Is there a gap in a qutrit chain with the moves 01 ↔ 10 ↔ 20, 11 ↔ 21 and 12 ↔ 22?

Each site of an infinite chain has the states |0⟩, |1⟩, |2⟩, and H = Σhᵢ, where hᵢ acts on 2 consecutive sites as P₁ + P₂ + P₃ + (1/2)P₄, with orthogonal projectors on
P₁: 3|01⟩ + 2|10⟩ − |20⟩
P₂: |11⟩ − 2|21⟩
P₃: 2|12⟩ − |22⟩
P₄: |02⟩
Bound Δ, the infimum of the positive spectrum over all finite defects and domain walls between zero-energy states.

All bounds are rounded outwards (lower ones down, upper ones up). The percentage width comes from the printed bounds, as does the percentage after “at least”, which is rounded down.

The moves conserve the count N(1) + N(2). Up to period 3, the repeating pattern on which no term acts is 0.

Upper bounds. H maps a finite defect in such patterns only to other shapes and positions of it, and any positive level among these is at least Δ (z is the Bloch phase per step, tried at ±1). A search of hundreds of defects for low levels gave this example:
- …000 1 000… and …000 2 000… form a closed class, which travels in steps of 1. On it 14H = [[13+6z+6z⁻¹,−3−2z⁻¹], [−3−2z,8]]. At z = −1 the lowest level is (9 − √53)/28 ≤ 0.0614247.

On 3 sites, h₁+h₂ splits the strings on which it acts into connected classes:
001 010 020 100 200: [[9,6,−3,0,0], [6,13,−2,6,−3], [−3,−2,8,0,0], [0,6,0,4,−2], [0,−3,0,−2,1]]/14, characteristic polynomial x²(196x³ − 490x² + 349x − 73), eigenvalues 0 (×2), 0.386, 0.666, 1.45
002: 1/2
011 021 101 110 120 201 210 220: [[59,−28,30,0,0,−15,0,0], [−28,91,0,0,0,0,0,0], [30,0,65,30,−15,−10,0,0], [0,0,30,34,−10,0,−28,0], [0,0,−15,−10,61,0,0,−28], [−15,0,−10,0,0,50,30,−15], [0,0,0,−28,0,30,76,−10], [0,0,0,0,−28,−15,−10,19]]/70, eigenvalues 0, 0.00387, 0.292, 0.744, 0.967, …
012 022 102 202: [[101,−28,30,−15], [−28,49,0,0], [30,0,55,−10], [−15,0,−10,40]]/70, characteristic polynomial (2x − 1)(280x³ − 840x² + 688x − 159), eigenvalues 0.402, 1/2, 0.775, 1.82
111 121 211 221 (and 1 more with this spectrum): [[2,−2,−2,0], [−2,8,0,−2], [−2,0,5,−2], [0,−2,−2,5]]/5, characteristic polynomial 625x⁴ − 2500x³ + 3125x² − 1250x + 36, eigenvalues 0.0312, 0.752, 1.25, 1.97

Lower bounds. Let εₘ be the least nonzero level of m consecutive terms with open ends. Terms more than 1 apart commute, so their products are ≥ 0, and ‖h‖ ≤ 1. Squaring the block and adding its translates, as Knabe did, then gives Δ ≥ (mεₘ − 1)/(m − 1), which no length below makes positive. More flexibly, a semidefinite program makes Σᵢⱼhᵢhⱼ/(m − |i − j|) − γΣhᵢ/m + Y⊗1 − 1⊗Y ≥ 0 on the block, where Y acts on the excited states of m − 1 terms, within each class of strings that they connect. Over all translates Y cancels and only distant products are missing, so H² ≥ γH and Δ ≥ γ.
m | largest matrix | εₘ ≥ | in the class of | unknowns in Y | γ | seconds
2 | 8 | 0.00387 | 011 | 4 | fails (≈ −0.94) | 0.01
3 | 20 | 0.00430 | 0011 | 65 | 0.0614169 | 0.07
4 | 56 | 0.00428 | 00011 | 550 | 0.0614246 | 0.3
5 | 160 | 0.00423 | 000011 | – | not run | 0.06

What mattered at m = 4. Each version of that inequality is limited by a worst block state (uncertified), whose products at distance 0, 1, … add up to about the best γ, in units of its energy. With Y = 0 it has 48, 51, 1, <1% of its energy on successive terms, whereas Y forces equal shares.
version | % of its energy in the leading parts of h | products by distance | γ
Y = 0 | P₃: 57, P₂: 41, P₁: 1, P₄: 1 | 0.997, −1.298, 0.014, 0.001 | none
no products beyond distance 1 | P₁: 69, P₄: 17, P₂: 11, P₃: 3 | 0.9138, −0.9101 | 0.00378
full | P₁: 84, P₄: 16 | 0.9217, −0.8603, ≈0, ≈0 | 0.0614246

So 0.0614246 ≤ Δ ≤ 0.0614247, a width of under 0.001% of the upper bound. The level ε₅ ≤ 0.00424, with 46, 42, 10, 2, <1% of its energy on successive terms, lies at least 93% below Δ: the ends put it inside the bulk gap.